Free energy of a lattice gas with plaquette interactions

Each site of the infinite square lattice is empty (0) or occupied (1). Every 2×2 block has Boltzmann weight 1 with one particle; 2 with just an adjacent pair or just a diagonal pair; and is otherwise forbidden. Bound κ = lim Z^(1/N), where Z sums these weights on a rectangle of N sites with free boundaries. The free energy per site is −kT ln κ.

Bounds are rounded outwards (lower ones down, upper ones up), and the gaps between them come from the printed numbers.

Let λₙ and μₙ be the growth factors of Z per row on an open strip and on a cylinder, with rows of n sites. Building Z column by column instead uses a matrix S that is symmetric, because the weights are mirror symmetric. Rayleigh's principle for S, with half of a strip as trial vector, gives κ^(n−m) ≥ λₙ/λₘ for odd m < n, and tr Sⁿ gives κⁿ ≤ μₙ for even n (Calkin–Wilf).

Each growth factor is the top eigenvalue of a transfer matrix T. Rows equivalent under spatial symmetry form one class, as do those joined by a slash, which continue alike. Entry (i, j) sums the weights of all rows of class j that can follow one of class i. Rows that are forbidden, or that nothing can follow, are left out.

Strip of 1, on 0, 1: T = [1 1; 1 1], so λ₁ = 2.
Strip of 2, on 00, 01, 11: T = [0 2 2; 1 4 0; 2 0 0] has the characteristic factor x³ − 4x² − 6x + 16, so λ₂ ≈ 4.5456.
Cylinder of 2, joined both ways round, on 00, 01, 11: T = [0 2 4; 1 8 0; 4 0 0] has the characteristic factor x³ − 8x² − 18x + 128, so μ₂ ≈ 8.3131.
Strip of 3, on 000, 001, 010/101, 011, 111: T = [0 0 2 4 4; 0 1 4 4 0; 1 4 8 0 0; 2 4 0 0 0; 4 0 0 0 0] maps (13, 20, 38, 10, 5) to (136, 212, 397, 106, 52), so 52/5 ≤ λ₃ ≤ 106/10. Numerically, λ₃ ≈ 10.486.
Cylinder of 3, on 000, 001, 011, 111: T = [0 0 6 8; 0 4 8 0; 2 8 0 0; 8 0 0 0] maps (39, 39, 35, 28) to (434, 436, 390, 312), so 434/39 ≤ μ₃ ≤ 436/39. Numerically, μ₃ ≈ 11.157.
Strip of 4, on 0000, 0001, 0010, 0011, 0101, 0110, 0111, 1001, 1011, 1111: T = [0 0 0 0 2 2 8 0 4 8; 0 0 1 2 4 4 8 0 4 0; 0 1 2 4 8 0 0 2 8 0; 0 2 4 8 0 0 0 0 0 0; 1 4 8 0 16 0 0 4 0 0; 2 8 0 0 0 0 0 8 0 0; 4 8 0 0 0 0 0 0 0 0; 0 0 4 0 8 8 0 0 0 0; 2 4 8 0 0 0 0 0 0 0; 8 0 0 0 0 0 0 0 0 0] maps (15, 23, 36, 12, 65, 20, 10, 34, 17, 5) to (358, 548, 867, 286, 1571, 486, 244, 824, 410, 120), so 548/23 ≤ λ₄ ≤ 244/10. Numerically, λ₄ ≈ 24.129.
Cylinder of 4, on 0000, 0001, 0011, 0101, 0111, 1111: T = [0 0 0 2 16 16; 0 1 8 8 16 0; 0 8 16 0 0 0; 1 16 0 32 0 0; 4 16 0 0 0 0; 16 0 0 0 0 0] maps (37, 79, 30, 251, 38, 16) to (1366, 2935, 1112, 9333, 1412, 592), so 1366/37 ≤ μ₄ ≤ 9333/251. Numerically, μ₄ ≈ 37.172.
Cylinder of 6, on 000000, 000001, 000011, 000101, 000111, 001001, 001011, 001111, 010101, 010111, 011011, 011111, 111111: T = [0 0 0 0 0 0 0 0 2 24 12 96 64; 0 0 0 1 4 0 16 32 8 48 16 64 0; 0 0 4 8 32 0 32 64 0 0 0 0 0; 0 1 8 12 16 4 64 0 32 64 0 0 0; 0 4 32 16 64 0 0 0 0 0 0 0 0; 0 0 0 8 0 8 64 0 32 0 64 0 0; 0 8 16 32 0 16 64 0 0 0 0 0 0; 0 32 64 0 0 0 0 0 0 0 0 0 0; 1 24 0 96 0 48 0 0 128 0 0 0 0; 4 48 0 64 0 0 0 0 0 0 0 0 0; 4 32 0 0 0 64 0 0 0 0 0 0 0; 16 64 0 0 0 0 0 0 0 0 0 0 0; 64 0 0 0 0 0 0 0 0 0 0 0 0], so μ₆ ≈ 178.85.

Each eigenvalue lies between a Rayleigh quotient and the largest ratio (Tv)ᵢ/vᵢ of a positive vector (Collatz–Wielandt), and what follows uses those enclosures unrounded, or the exact values. The table skips some odd n, takes the best m, and gives the least gap so far in ln κ over the estimated entropy, Δ ≈ 0.31 per site.
n | m | κ ≥ | κ ≤ | gap/Δ | time
2 | 1 | 2.2728 | 2.8833 | 77% | <0.01 s
3 | 1 | 2.2897 | – | 74% | <0.01 s
4 | 3 | 2.3011 | 2.4692 | 23% | <0.01 s
5 | 3 | 2.3106 | – | 21% | <0.01 s
6 | 5 | 2.3159 | 2.3737 | 8.0% | <0.01 s
8 | 7 | 2.3229 | 2.3442 | 2.9% | <0.01 s
10 | 9 | 2.3260 | 2.3345 | 1.2% | 0.02 s
12 | 11 | 2.3274 | 2.3310 | 0.50% | 0.05 s
14 | 13 | 2.3281 | 2.3296 | 0.21% | 0.2 s
15 | 13 | 2.32841 | – | 0.16% | 0.2 s
16 | 13 | 2.32841 | 2.32906 | 0.090% | 1 s

Parity matters here: μ₃^(1/3) = 2.234 is below κ. The trial vector may also weight the states 0, 1 along each side of the strip: (7, 6) lifts √(λ₃/λ₁) from 2.2897 to 2.2923, and (8, 7) lifts √(λ₅/λ₃) from 2.3106 to 2.3121.

Altogether 0.84518 ≤ ln κ ≤ 0.84547. With all weights raised to the powers 1 ∓ 0.05, μ₁₆ gives κ ≤ 2.26796 and κ ≤ 2.39265. As ln κ is convex in that power, chords to κ ≥ 2.32841 bound its slope, the mean log weight per site: 0.526 ≤ ⟨ln w⟩ ≤ 0.545. So the entropy has 0.300 ≤ ln κ − ⟨ln w⟩ ≤ 0.320.